A one-dimensional cluster A₄B₂ with contact forces

The real line holds four bosons A of mass 9 and two bosons B of mass 2. H = Σpᵢ²/2mᵢ + Σgᵢⱼδ(xᵢ − xⱼ) over 15 pairs (ħ = 1), where g(AA) = −1, g(AB) = −2 and g(BB) = 0. Is A₄B₂ stable, and where is the bottom E of its spectrum?

Decimal bounds, including those on the margin of stability, are rounded outwards (lower ones down, upper ones up). Percentages come from the printed bounds.

A pair of reduced mass μ has the cusp exp(−κ|x|), with κ = −μg: κ(AA) = 1 × 9/2 = 9/2, κ(AB) = 2 × 18/11 = 36/11 and κ(BB) = 0 × 1 = 0. So A₂ is bound at −½ × 9/2 × 1 = −9/4 and AB is bound at −½ × 36/11 × 2 = −36/11.

Hall–Post: the internal kinetic energy is the sum of the pairs' relative ones with weights (mᵢ + mⱼ)/40, and each weight divides that pair's energy. That gives E ≥ −6 × (9/4)/(9/20) − 8 × (36/11)/(11/40) = −15150/121 ≥ −125.2067.

Barta: E is at least the least Hψ/ψ of any positive ψ. The product ψ of the 15 cusps cancels every δ, and decays in each gap at the rate a = Σκ of the pairs spanning it. With vᵢ = −∂ᵢ ln ψ/mᵢ, the nine orderings up to reflection have
ordering | a | v | Hψ/ψ = −Σ½mv² | probability, rounded to sum to 1
AAAABB | 441/22, 342/11, 729/22, 288/11, 144/11 | −49/22, −27/22, −5/22, 17/22, 72/11, 72/11 | −28485/242 | 0.1384
AAABAB | 441/22, 342/11, 729/22, 585/22, 144/11 | −49/22, −27/22, −5/22, 36/11, 3/2, 72/11 | −22509/242 | 0.1363
AAABBA | 441/22, 342/11, 729/22, 585/22, 441/22 | −49/22, −27/22, −5/22, 36/11, 36/11, 49/22 | −17685/242 | 0.0890
AABAAB | 441/22, 342/11, 342/11, 585/22, 144/11 | −49/22, −27/22, 0, 1/2, 3/2, 72/11 | −20133/242 | 0.1453
AABABA | 441/22, 342/11, 342/11, 585/22, 441/22 | −49/22, −27/22, 0, 1/2, 36/11, 49/22 | −15309/242 | 0.0949
AABBAA | 441/22, 342/11, 342/11, 342/11, 441/22 | −49/22, −27/22, 0, 0, 27/22, 49/22 | −14085/242 | 0.0406
ABAAAB | 441/22, 585/22, 342/11, 585/22, 144/11 | −49/22, −36/11, −1/2, 1/2, 3/2, 72/11 | −21357/242 | 0.1699
ABAABA | 441/22, 585/22, 342/11, 585/22, 441/22 | −49/22, −36/11, −1/2, 1/2, 36/11, 49/22 | −1503/22 | 0.0555
BAAAAB | 144/11, 585/22, 342/11, 585/22, 144/11 | −72/11, −3/2, −1/2, 1/2, 3/2, 72/11 | −26181/242 | 0.1301
The least value, in AAAABB, proves E ≥ −28485/242 ≥ −117.7067. The probabilities go as 1/Πa, halved for AABBAA, ABAABA and BAAAAB with no separate mirror image, and averaging with their unrounded values gives E ≤ −88.7897.

The v need not be a gradient. Squaring ∂ᵢ + mᵢvᵢ proves E ≥ −max Σ½mv² whenever the separation speeds of two neighbours, before and after their exchange, add up to at least −2g: 2 for AA, 4 for AB and 0 for BB. The optimum rounds to this, with v reversed and negated in mirror images.
ordering | v | Σ½mv²
AAAABB | −2.12, −1.12, −0.12, 0.88, 5.55, 5.55 | 91.0242
AAABAB | −2.3, −1.3, −0.3, 2.66, 1.99, 5.87 | 91.16795
AAABBA | −2.4, −1.4, −0.4, 2.84, 2.84, 2.96 | 91.0184
AABAAB | −2.48, −1.48, −0.19, 0.85, 1.85, 5.92 | 91.2686
AABABA | −2.6, −1.6, −0.09, 0.67, 2.98, 2.91 | 90.955
AABBAA | −2.69, −1.69, 0, 0, 1.69, 2.69 | 90.8298
ABAAAB | −2.67, −3.03, −0.32, 0.68, 1.68, 5.86 | 90.84295
ABAABA | −2.81, −2.99, −0.5, 0.5, 2.99, 2.81 | 91.1951
BAAAAB | −5.86, −1.5, −0.5, 0.5, 1.5, 5.86 | 91.1792
In AAAABB, for instance, AA has 2 × 1 = 2, AB has 4.67 − 0.67 = 4 with AAABAB and BB has 2 × 0 = 0. Hence E ≥ −91.2686.

For an upper bound, let the rate in a gap depend freely on the two groups that it separates: a = 22 for A–A₃B₂, 11.8 for B–A₄B, 33.1 for A₂–A₂B₂, 27.9 for AB–A₃B, 23.4 for B₂–A₄, 33.6 for A₃–AB₂ and 33.2 for A₂B–A₂B.
ordering | probability, rounded to sum to 1 | v | Σ½mv² | contacts Σga
AAAABB | 0.1666 | −22/9, −37/30, −1/18, 17/15, 5.8, 5.9 | 108.0 | −22 − 33.1 − 33.6 − 46.8 = −135.5
AAABAB | 0.1398 | −22/9, −37/30, −1/18, 2.85, 161/90, 5.9 | 91.08 | −22 − 33.1 − 67.2 − 55.8 − 23.6 = −201.7
AAABBA | 0.0750 | −22/9, −37/30, −1/18, 2.85, 2.95, 22/9 | 77.46 | −22 − 33.1 − 67.2 − 44 = −166.3
AABAAB | 0.1415 | −22/9, −37/30, −0.05, 53/90, 161/90, 5.9 | 84.51 | −22 − 66.2 − 66.4 − 27.9 − 23.6 = −206.1
AABABA | 0.0759 | −22/9, −37/30, −0.05, 53/90, 2.95, 22/9 | 70.89 | −22 − 66.2 − 66.4 − 55.8 − 44 = −254.4
AABBAA | 0.0320 | −22/9, −37/30, −0.05, 0.05, 37/30, 22/9 | 67.47 | −22 − 66.2 − 66.2 − 22 = −176.4
ABAAAB | 0.1678 | −22/9, −2.95, −53/90, 53/90, 161/90, 5.9 | 87.92 | −44 − 55.8 − 33.2 − 27.9 − 23.6 = −184.5
ABAABA | 0.0450 | −22/9, −2.95, −53/90, 53/90, 2.95, 22/9 | 74.30 | −44 − 55.8 − 33.2 − 55.8 − 44 = −232.8
BAAAAB | 0.1564 | −5.9, −161/90, −53/90, 53/90, 161/90, 5.9 | 101.5 | −23.6 − 27.9 − 33.2 − 27.9 − 23.6 = −136.2
The unrounded entries give E ≤ −90.0805, and sums of 3, 8 and 24 such functions, which lack in–out correlation between identical particles, give −90.1301, −90.2300 and −90.2788 (1.2 s).

Against E ≤ −90.2788, relative gaps are 39% for Hall–Post, 30% for Barta and 0.88% for the unrounded v, whose bound is −91.0720 (30 ms). Uncertified, the optimum's multipliers (and the trial state) give probability 0.192 (0.172) to AAAABB, 0.165 (0.169) to ABAAAB and 0.170 (0.156) to BAAAAB, the trial state's three likeliest orderings, while ⟨δ⟩ is 10.14 (10.32) for AA, 7.58 (7.39) for AB and 5.19 (5.12) for BB.

The same bound on the fragments gives thresholds of at least −55.8483 for B + A₄B, at least −50.2130 for A + A₃B₂, at least −32.3076 for AB + A₃B, at least −25.0113 for A₂ + A₂B₂, at least −24.5002 for A₂B + A₂B, −45/2 for B₂ + A₄ and at least −15.6005 for A₃ + AB₂. So A₄B₂ is stable, by at least 34.4305, or about 38% of |E|.